Bound states of a waveguide junction with four leads

← A · · B →
· C D · E ·
· F G H I J
K L · ↓ · ↓
M · · · · ·

The lettered columns are 2, 1, 2, 2, 1 and 2 wide, and the rows, from the top, 1, 2, 1, 1 and 1 high. Each arrow continues its row or column to infinity. With hard walls, bound the eigenvalues λₙ of −∇² below the continuum.

Bounds are rounded outwards (lower ones down, upper ones up). Gaps and binding energies come from the printed numbers.

The leads are 1 and 2 wide, so the continuum's edge is π²/4 = 2.467401. Hersch's method gives each shared border its own number p, and adds p∫ψ² over that border to the energy on one side and −p∫ψ² on the other, which changes nothing in total. Each piece then separates into intervals with these Robin coefficients at their ends (∞ at walls), and λ₁ is at least the lowest piece's level. The table gives each interval's two coefficients and its ground state, with rounded constants and coordinates measured within the piece, and adds up the exact levels, each rounded down.

piece | x ends: ground state | y ends: ground state | level ≥
A | (2.8, ∞): sin(2.43(1−x)) | (−2.04, ∞): sinh(1.96(1−y)) | 5.892 − 3.845 = 2.047
B | (∞, 2.8): sin(2.43x) | (−2.04, ∞): sinh(1.96(1−y)) | 5.892 − 3.845 = 2.047
C | (∞, −0.52): sin(1.14x) | (0.52, 2.04): sin(0.859(2−y) + 0.40) | 1.309 + 0.737 = 2.046
D | (0.52, ∞): sin(1.02(2−x)) | (0.44, ∞): sin(0.994(2−y)) | 1.042 + 0.987 = 2.029
E | (∞, ∞): sin(πx) | (−2.79, 2.04): cosh(2.79(2−y) + 0.93) | 9.869 − 7.785 = 2.084
F | (∞, −0.31): sin(1.34x) | (1.77, −0.52): sin(0.481y + 0.27) | 1.806 + 0.231 = 2.037
G | (0.31, 1.26): sin(0.726(2−x) + 0.52) | (∞, −0.44): sin(1.23y) | 0.526 + 1.503 = 2.029
H | (−1.26, 1.94): sinh(1.26(2−x) + 0.77) | (0.66, ∞): sin(1.90(1−y)) | −1.579 + 3.626 = 2.047
I | (−1.94, 1.27): cosh(1.96(1−x) + 0.77) | (∞, 2.79): sin(2.43y) | −3.829 + 5.884 = 2.055
J | (−1.27, ∞): sinh(1.25(2−x)) | (0.66, ∞): sin(1.90(1−y)) | −1.571 + 3.626 = 2.055
K | (∞, −1.51): sinh(1.50x) | (1.14, ∞): sin(2.07(1−y)) | −2.258 + 4.299 = 2.041
L | (1.51, ∞): sin(2.18(1−x)) | (∞, −1.77): sinh(1.64y) | 4.740 − 2.697 = 2.043
M | (∞, ∞): sin(πx/2) | (∞, −1.14): sinh(0.657y) | 2.467 − 0.432 = 2.035

The leads at A and B, with p = −2.8, have π² − 2.8² ≥ 2.029 and the leads at H and J, with p = −0.66, have π²/4 − 0.66² ≥ 2.031. So λ₁ ≥ 2.029.

Cutting off a lead 1.5 widths down with a Robin wall of coefficient κ leaves a tail that costs at least its threshold minus κ². So λₙ is at least the smaller of that and the cut region's n-th level, which finite elements bound by Lehmann–Goerisch. The same functions, with tails that decay at the rate κ, give upper bounds. Binding is the edge minus the upper bound.

n | widest lead's κ | lower | upper | binding/edge | gap/binding
1 | 0.5846 | 2.12544 | 2.12546 | 13.9% | 0.0058%

Neumann cuts at the arrows' tails (Robin ones in narrower leads) leave level 2 at or above 3.956, so exactly one level lies below the edge. The maps give the trial probabilities in percent (uncertified).

n = 1, with under 1% in the leads:
 · <1  ·  · <1  ·
 · 16 63  · <1  ·
 ·  4 17 <1 <1 <1
<1 <1  ·  ·  ·  ·
<1  ·  ·  ·  ·  ·